Chiral Rabi model with a cross-Kerr term: seventh level of a sector

A doublet (σz = ±1, σ₊ = σ₋† = |↑⟩⟨↓|) couples to untruncated oscillators a and b. In units of a's quantum,
H = a†a + 0.75b†b + σz + 0.1a†a b†b + 0.4(aσ₊ + a†σ₋) + 0.4(b†σ₊ + bσ₋).
Enclose the seventh-lowest eigenvalue E among the states that H connects to |0,0,↓⟩ (no quanta in a, none in b).

Bounds are rounded outwards (lower ones down, upper ones up). Gaps and percentage errors come from the printed numbers.

aσ₊ annihilates |0,0,↓⟩, and b†σ₊ and a†σ₋ alternately generate |0,0,↓⟩, |0,1,↑⟩, |1,1,↓⟩, |1,2,↑⟩, |2,2,↓⟩, …. In this chain d(n) = ⟨n|H|n⟩ and β(n) = ⟨n−1|H|n⟩², counting sites from 0.
|j,j,↓⟩: d(2j) = j + 0.75j − 1 + 0.1j² = 0.1j² + 1.75j − 1, β(2j) = 0.16j.
|j,j+1,↑⟩: d(2j+1) = j + 0.75(j+1) + 1 + 0.1j(j+1) = 0.1j² + 1.85j + 1.75, β(2j+1) = 0.16(j+1).
Thus d = −1, 1.75, 0.85, 3.7, 2.9, 5.85, 5.15, 8.2, … and β = 0, 0.16, 0.16, 0.32, 0.32, 0.48, 0.48, 0.64, ….

For any weight q > 0, a link can lower the energy by at most qψ(n)² + (β/q)ψ(n−1)², by a completed square. So H ≥ diag R, with R(n) = d(n) − q(n) − β(n+1)/q(n+1) and q(0) = 0. For the tail, q(2j) = 0.25j and q(2j+1) = 0.64(j+1) give
R(2j) = 0.1j² + 1.75j − 1 − 0.25j − 0.25 = 0.1j² + 1.5j − 1.25,
R(2j+1) = 0.1j² + 1.85j + 1.75 − 0.64(j+1) − 0.64 = 0.1j² + 1.21j + 0.47.
Beyond site 10, R(n) ≥ R(11) = 9.02 ≥ x = 6.291, so there the pivots of H − x, eliminated inwards by p(n) = d(n) − x − β(n+1)/p(n+1), are at least q(n). From q(11) = 3.84, rounding down:
p(10): 3.959 − 0.96/3.84 → 3.709
p(9): 4.459 − 0.8/3.709 → 4.243
p(8): 1.309 − 0.8/4.243 → 1.12
p(7): 1.909 − 0.64/1.12 → 1.337
p(6): −1.141 − 0.64/1.337 → −1.62
p(5): −0.441 + 0.48/1.62 → −0.145
p(4): −3.391 + 0.48/0.145 → −0.081
p(3): −2.591 + 0.32/0.081 → 1.359
p(2): −5.441 − 0.32/1.359 → −5.677
p(1): −4.541 + 0.16/5.677 → −4.513
p(0): −7.291 + 0.16/4.513 → −7.256
With six negative pivots, Sylvester's law of inertia allows at most six levels below x, so E ≥ 6.291.

Cutting the chain after site 10 can only raise each level (Ritz). At x = 6.293, rounding up:
p(10): 3.957 → 3.957
p(9): 4.457 − 0.8/3.957 → 4.255
p(8): 1.307 − 0.8/4.255 → 1.119
p(7): 1.907 − 0.64/1.119 → 1.336
p(6): −1.143 − 0.64/1.336 → −1.622
p(5): −0.443 + 0.48/1.622 → −0.147
p(4): −3.393 + 0.48/0.147 → −0.127
p(3): −2.593 + 0.32/0.127 → −0.073
p(2): −5.443 + 0.32/0.073 → −1.059
p(1): −4.543 + 0.16/1.059 → −4.391
p(0): −7.293 + 0.16/4.391 → −7.256
Seven are negative, so E < 6.293.

Likewise, with more digits and enough sites to converge, for levels 1 to 8:
level | uncoupled | lower | upper
1 | −1 | −1.0588 | −1.0587
2 | 0.85 | 0.6119 | 0.6120
3 | 1.75 | 1.9271 | 1.9272
4 | 2.9 | 2.5189 | 2.5190
5 | 3.7 | 4.0196 | 4.0197
6 | 5.15 | 4.6479 | 4.6480
7 | 5.85 | 6.2928 | 6.2929
8 | 7.6 | 6.9900 | 6.9901
Levels 3 and 4 stay at least 0.591 apart.

Levels 6 to 8 have the mean spacing D ≈ 1.17. Each row is a separate certificate, whose pivots keep more digits than the worked ones.
last site kept | lower (pivots) | upper (chain cut there) | gap/D | time
6 | 5.00 (tail) | 6.39 | 1.2 | 4 ms
7 | 6.289 | 6.315 | 0.022 | 4 ms
8 | 6.2911 | 6.2968 | 0.0049 | 4 ms
9 | 6.29229 | 6.29307 | 6.7e-4 | 4 ms
11 | 6.29283948 | 6.29284029 | 6.9e-7 | 4 ms
12 | 6.2928401156 | 6.2928401220 | 5.5e-9 | 4 ms
(tail): set by the least R further out.

The uncertified eigenvector's largest weights are 75.2% on |2,3,↑⟩, 13.7% on |3,3,↓⟩ and 4.9% on |3,4,↑⟩, with ⟨a†a⟩ ≈ 2.24, ⟨b†b⟩ ≈ 3.04 and ⟨σz⟩ ≈ 0.608. Second-order perturbation theory about site 5 gives 5.85 + 0.48/2.95 + 0.48/0.7 ≈ 6.698, which is too high by 35% of D.